Bose–Bose mixture on the dimerized chain at filling 3/4 + 1/4

Each site of the infinite dimerized chain (odd and even bonds alternate) holds any number of bosons a and b, with n = n_a + n_b. A site has 1 odd bond and 1 even bond.
H = −Σ_odd K_ij − 2 Σ_even K_ij + Σ u_i, with K_ij = a_i†a_j + ½b_i†b_j + h.c. and u = 4n_a(n_a − 1) + 4n_b(n_b − 1) + 4n_a n_b.
Bound e, the lowest energy per site at mean density ⟨n_a⟩ = 3/4 and ⟨n_b⟩ = 1/4.

Bounds and percentage ranges are rounded outwards (lower ends down, upper ends up). Gaps and other percentages come from the printed numbers.

Anderson's bound writes H as a sum of overlapping cluster Hamiltonians h, each at least its lowest level. A chemical potential handles the density: replacing u by v = u + 0.2n_a − 0.1n_b shifts e by 0.125. Each h conserves N = Σ n, so small N can be diagonalized (levels at or near the minimum are rounded down, to certified floors). For the tail of large N, h is bounded by a sum of one-site floors, since K_ij ≤ κ_i + κ_j with κ = n_a + ½n_b, and minimizing over the composition gives u ≥ 3n² − 4n. Of the coefficients of n_a and n_b, the lower is used for n.
An odd bond has h = −K₁₂ + (1/3)(v₁ + v₂). On |a, b⟩, |ab, 0⟩ (symmetrized) it is [1/30, −3/2; −3/2, 41/30]. For N = 0…4 the lowest levels, with their (N_a, N_b), are 0, −0.933 (1, 0), −0.9415 (1, 1), −0.224 (2, 1), 1.301 (2, 2). For whole n the floor is n² − (34/15)n ≥ 3n − 6.8 on each end, so h ≥ 3N − 13.6, which is at least 1.4 from N = 5 on.
An even bond has 2 times the h of an odd bond.
So e ≥ −0.125 + 1/2 × (−0.9415) + 1/2 × (−1.883) ≥ −1.538.

For the star of bonds around a site, let h be 0.65u − 0.89n_a − 0.91n_b at the centre, plus 0.05u + 0.18n_a + 0.14n_b − 0.5K for its odd neighbour, plus 0.3u − 0.22n_a − 0.27n_b − K for its even neighbour. For N = 0…6 the lowest levels, with their (N_a, N_b), are 0, −1.699 (1, 0), −2.247 (2, 0), −2.269 (3, 0), −2.083 (3, 1), −1.667 (3, 2), −0.985 (4, 2), and none is below −0.113 from there to N = 9. For whole n the floor is 1.95n² − 4.99n ≥ n − 4.18 on the centre, 0.15n² − 0.52n ≥ n − 3.85 on one tip and 0.9n² − 2.42n ≥ n − 3.24 on one tip, so h ≥ N − 11.27, which is at least −1.27 from N = 10 on. The stars add up to H with u replaced by u − 0.93n_a − 1.04n_b, so e ≥ 0.9575 − 2.269 ≥ −1.312.

Trial states bound e from above. The best Gutzwiller product of one-site states that was found has probabilities P(0), P(1), … ≈ 0.181, 0.647, 0.164, 0.008, <0.001, … with |⟨a⟩| = 0.73 and |⟨b⟩| = 0.44. From its unrounded amplitudes, on-site energy 1.088 and hopping −1.902 give e ≤ −0.814. Products of clusters of 2 sites, holding all the even bonds, give −0.996. Matrix-product states of bond dimension 2, 4 and 8 give −1.017, −1.093 and −1.107.

In the table, a cluster's bonds first have equal weights within a class, each with its share of its ends. Then each u, n_a, n_b and bond gets its own weight. The chemical potential is optimized for every entry. Sectors up to the listed N are certified one by one, on symmetric states, which hold the lowest level by Perron–Frobenius. Gaps from the reweighted bounds to −1.107 are relative to T = 1.95, the size of the hopping energy in the matrix-product state.
clusters | sites | N ≤ | states in the largest sector | e ≥ (equal) | e ≥ (reweighted) | gap | seconds
bonds | 2, 2 | 18 | 50 | −1.534 | −1.534 | 22% | 1
stars | 3 | 8 | 225 | −1.328 | −1.309 | 10% | 0.7
4 consecutive sites | 4, 4 | 13 | 5040 | −1.268 | −1.237 | 6.7% | 13

Once averaged over the lattice's symmetries, a state has the same ⟨n⟩, ⟨u⟩ and ⟨K⟩ throughout each class, and reweighting exploits that. The optimum of the equally weighted 4 consecutive sites has these uncertified averages (leaving out a cluster whose bonds' best weights are nearly 0, where any missing share lies):
part | averages | its best share of the class's u or K
α: 2 sites of degree 1 | ⟨n⟩ = 1.00, ⟨u⟩ = 0.67 | 0.08
β: 2 sites of degree 2 | ⟨n⟩ = 1.00, ⟨u⟩ = 0.92 | 0.91
2 odd bonds α–β | ⟨K⟩ = 1.34 | 0.99
1 even bond β–β | ⟨K⟩ = 1.43 | 0.99
After reweighting, ⟨u⟩ = 0.85 on sites, ⟨K⟩ = 1.28 on odd bonds and ⟨K⟩ = 1.45 on even bonds. Leaving the weights of n, of u or of the bonds unoptimized gives −1.247, −1.262 or −1.258. With all weights free, also making equivalent sites agree on every P(n) up to n = 4 gives −1.236. Thus −1.236 ≤ e ≤ −1.107, and the Gutzwiller bound is too high by 15% to 22% of T.

With the hopping scaled by s, using reweighted stars:
s | e ≥ | Gutzwiller e ≤
1/4 | −0.095 (limited by the tail) | 0.000
1/2 | −0.377 | −0.060
3/4 | −0.802 | −0.376
5/4 | −1.864 | −1.315
3/2 | −2.446 (limited by the tail) | −1.852
2 | −3.658 | −2.991
As e is concave in s, the true hopping energy at s = 1 is at least (−3.658 + 1.107)/1 = −2.551 and at most (−1.107 + 0.377)/0.5 = −1.46.